Weighted cluster bounds for the ionic Hubbard model on the martini lattice at n = 1

Spin-½ electrons move on an infinite two-dimensional lattice with sites A, B, C and D in each cell. Each cell's bonds, with the far end's cell offset in brackets, are of two types:
  α (spokes): A–B, C–A(1,0), D–A(0,1)
  β (triangles): B–C, B–D, C–D
Each site has three bonds.

  H = −Σ_bonds t T_ij + Σ_sites [U d_i + ε n_i],

with T_ij = Σ_σ (c†_iσ c_jσ + h.c.), n_i = n_i↑ + n_i↓ and d_i = n_i↑ n_i↓. Here t = 1 and U = 16; ε = −1 on A; ε = 1 on B, C and D. There is n = 1 electron per site, and e is the ground-state energy per site. How well do clusters of 2 to 8 sites, and stars, bound e from below?

Bounds are rounded outwards (lower ones down, upper ones up), and levels are rounded down unless marked “about”. Unless stated otherwise, gaps and percentages come from the printed numbers.

Single bonds. Sharing each site's terms equally among its bonds writes H − μ Σ n_i, with μ = 2, as a sum of two-site operators h.
  α, 3 per cell (1 = A, 2 = B): h = −T_12 + (16/3)(d_1 + d_2) − n_1 − (1/3) n_2. Its covalent and two ionic singlets form [[−4/3, −√2, −√2], [−√2, 10/3, 0], [−√2, 0, 14/3]]. With N = 0 to 4 electrons the lowest levels are 0, −2/3 − (1/3)√10 ≥ −1.7208, −2.0075, 10/3 − (1/3)√10 ≥ 2.2792 and 8.
  β, 3 per cell (1 = B, 2 = C): h = −T_12 + (16/3)(d_1 + d_2) − (1/3)(n_1 + n_2). Its covalent and even ionic singlets form [[−2/3, −2], [−2, 14/3]]. The levels are 0, −4/3, −4/3, 10/3 and 28/3.
A cell has ⟨Σ n_i⟩ = 4, so e ≥ [3 × (−2.0075) + 3 × (−1.3334) + 2 × 4]/4 ≥ −0.5057.

Stars. Give each site its own terms, with μ = 8.5, and half of each of its bonds. Its neighbours then enter through a single orbital 2, with hopping ½√(Σt²).
  A: Σt² = 3 × 1², so h = −√0.75 T_12 + 16 d_1 − 9.5 n_1, with lowest levels 0, −4.75 − 0.25√373 ≥ −9.5784, −9.8704, −6.25 − 0.25√181 ≥ −9.6135 and −3 for N = 0 to 4.
  B, C and D: Σt² = 3 × 1², so h = −√0.75 T_12 + 16 d_1 − 7.5 n_1, with lowest levels 0, −3.75 − 0.25√237 ≥ −7.5988, −7.8602, −3.25 − 0.25√301 ≥ −7.5874 and 1 for N = 0 to 4.
So e ≥ [−9.8704 + 3 × (−7.8602) + 8.5 × 4]/4 ≥ 0.1372.

Upper bounds come from trial states. Uncorrelated sites, filled at random so as to minimize just the on-site terms, have energy 0.5. A Hartree–Fock state in a tripled cell (local spins up to 0.49, hardly any net spin) gives e ≤ 0.3355. Separate strips holding 17/18 of the bonds, in matrix-product states of bond dimension 120, give e ≤ 0.3063. A gap is the distance from a lower bound to 0.3063, relative to the energy 0.5 − 0.3063 = 0.1937 gained over the uncorrelated sites.

Anderson's clusters. Averaging a ground state over the lattice's symmetries keeps its energy and gives equivalent terms equal means. The equivalent sites are B ~ C ~ D. So if a cluster operator h has the same total coefficient, for each type of term, as one cell of H − μ Σ n_i, then 4e − 4μ = ⟨h⟩, which is at least the lowest level λ of h over all sectors of particle number and Sᶻ. Each bound has its own best μ, and a cluster's means refer to a mixture of the lowest states of h with the right density. The table gives the lower bound on e when each total is shared equally, and when the shares are optimized. Sites are named by position, so B10 is site B of cell (1,0).
row | sites | shape | bonds | largest sector | equal weights | optimized | gap | seconds
(a) | A00 B00 C00 | path | 1α 1β | 9 | −0.0801 | 0.0058 | 155% | <0.1
(b) | A00 B00 C00 D00 | triangle, one dangling site | 1α 3β | 36 | −0.0993 | 0.1483 | 82% | <0.1
(c) | A00 B00 C00 D00 A01 | triangle, two dangling sites | 2α 3β | 100 | 0.0876 | 0.1630 | 74% | 0.2
(d) | A00 B00 C00 D00 A01 A10 | triangle, three dangling sites | 3α 3β | 400 | 0.1676 | 0.1676 | 72% | 0.2
(e) | B00 C00 D00 A01 B01 C01 D01 | two triangles | 2α 6β | 1225 | 0.1392 | 0.2316 | 39% | 2
(f) | A00 B00 C00 D00 A01 B01 A10 | triangle, four dangling sites | 4α 3β | 1225 | 0.1867 | 0.2410 | 34% | 2
(g) | B01 C01 D01 B10 C10 D10 A11 B11 | two triangles, one dangling site | 3α 6β | 4900 | 0.2199 | 0.2679 | 20% | 6
(h) | A01 B01 C01 D01 A02 D10 A11 B11 | triangle, five dangling sites | 5α 3β | 4900 | 0.1865 | 0.2754 | 16% | 7
With equal weights (b), (e) and (h) each lose to some smaller cluster. Optimized, (e) with 7 sites beats every equal-weight row. At equal size, optimized (f) beats (e) and (h) beats (g) despite having fewer bonds.

Number the sites as listed, from 1. Row (a) has bonds α 12, β 23. Its optimized weights, at μ = 8.86, round to
  h = −3 T_12 − 3 T_23 + 16 d_1 + 48.95 d_2 − 0.95 d_3 − 9.86 n_1 − 24.08 n_2 + 0.5 n_3.
With 0, 1, 2, … electrons the lowest levels are about 0.00, −25.03, −35.418, −35.417, −35.411, −28.56, −2.88. The proved minimum gives e ≥ [−35.4181 + 8.86 × 4]/4 ≥ 0.0054. A separate certificate, not shown, has less rounded coefficients, and its own minimum over all particle numbers gives 0.0058.

Row (b) has bonds α 12, β 23 24 34. Its optimized weights, at μ = 8.98, round to
  h = −3 T_12 − 2.88(T_23 + T_24)/2 − 0.12 T_34 + 16 d_1 + 46.81 d_2 + 1.19(d_3 + d_4)/2 − 9.98 n_1 − 23.49 n_2 − 0.45(n_3 + n_4)/2.
The levels are about 0.00, −24.29, −34.78, −35.24, −35.331, −35.01, −34.52, −27.84, −3.84. The proved minimum gives e ≥ [−35.3313 + 8.98 × 4]/4 ≥ 0.1471. A separate certificate with less rounded coefficients gives 0.1483.

Row (c) has bonds α 12 45, β 23 24 34. Its optimized weights, at μ = 9.31, round to
  h = −3(T_12 + T_45)/2 − 1.47(T_23 + T_34)/2 − 1.53 T_24 + 16(d_1 + d_5)/2 + 48.04(d_2 + d_4)/2 − 0.04 d_3 − 10.31(n_1 + n_5)/2 − 24.95(n_2 + n_4)/2 + 0.02 n_3.
The levels are about 0.00, −14.33, −26.05, −31.37, −36.585, −36.588, −36.594, −33.58, −30.52, −19.77, −6.48. The proved minimum gives e ≥ [−36.5940 + 9.31 × 4]/4 = 0.1615. A separate certificate with less rounded coefficients gives 0.1630.

Row (h) has bonds α 12 37 45 67 78, β 23 24 34. In its certificate, at μ = 8.35, h is the sum over rows of the coefficient times the average of the operators.
operators | equal share | mean at equal shares (uncertified) | optimized coefficient, rounded
T_ij on α bonds, total −3:
  T_12, T_45 | 2/5 | 0.51 | −0.61
  T_37 | 1/5 | 0.31 | −1.28
  T_67, T_78 | 2/5 | 0.43 | −1.11
T_ij on β bonds, total −3:
  T_23, T_34 | 2/3 | 0.43 | −2.2
  T_24 | 1/3 | 0.27 | −0.8
d_i on A, total 16:
  d_1, d_5 | 2/3 | 0.01 | 0.15
  d_7 | 1/3 | 0.02 | 15.85
d_i on B, C and D, total 48:
  d_2, d_4 | 2/5 | 0.03 | 22.39
  d_3 | 1/5 | 0.03 | 24.3
  d_6, d_8 | 2/5 | 0.01 | 1.31
n_i on A, total −9.35:
  n_1, n_5 | 2/3 | 1.00 | −0.17
  n_7 | 1/3 | 1.00 | −9.18
n_i on B, C and D, total −22.05:
  n_2, n_4 | 2/5 | 1.00 | −9.94
  n_3 | 1/5 | 1.00 | −11.2
  n_6, n_8 | 2/5 | 1.00 | −0.91
The levels are about 0.00, −12.14, −21.23, −27.11, −31.12, −31.64, −32.08, −32.20, −32.298, −32.298, −32.261, −32.08, −31.83, −26.40, −19.47, −12.43, 1.20. The proved minimum gives e ≥ [−32.2983 + 8.35 × 4]/4 ≥ 0.2754. Equal weights let ⟨T_12⟩ exceed ⟨T_37⟩ by 0.20, and the optimum brings both to about 0.36.

Reweighting (h) gains 0.0889, or 74% of its gap at equal weights. By the unrounded bounds of separate runs, reweighting only d_i gives 18% of that gain, only T_ij gives 4% and only n_i gives under 1%. Reweighting all but d_i gives 4%, all but T_ij gives 77% and all but n_i gives 32%.

The gap 0.0309 of (h) splits among the terms of H by the difference of their uncertified means:
term | coefficient per site | mean in the bound | in the best trial state | part of the gap
T_ij on α bonds | −0.75 | 0.35918 | 0.27863 | 0.060
T_ij on β bonds | −0.75 | 0.24312 | 0.22958 | 0.010
d_i on A | 4 | 0.02238 | 0.01658 | −0.023
d_i on B, C and D | 12 | 0.01184 | 0.01037 | −0.018
n_i on A | −0.25 | 1.00883 | 1.00666 | 0.001
n_i on B, C and D | 0.75 | 0.99706 | 0.99778 | 0.001

Result: 0.2754 ≤ e ≤ 0.3063, a gap of 16%. The lower bound comes from row (h), as worked above. The best mean-field energy found, 0.3355, is too high by 0.0292 to 0.0601.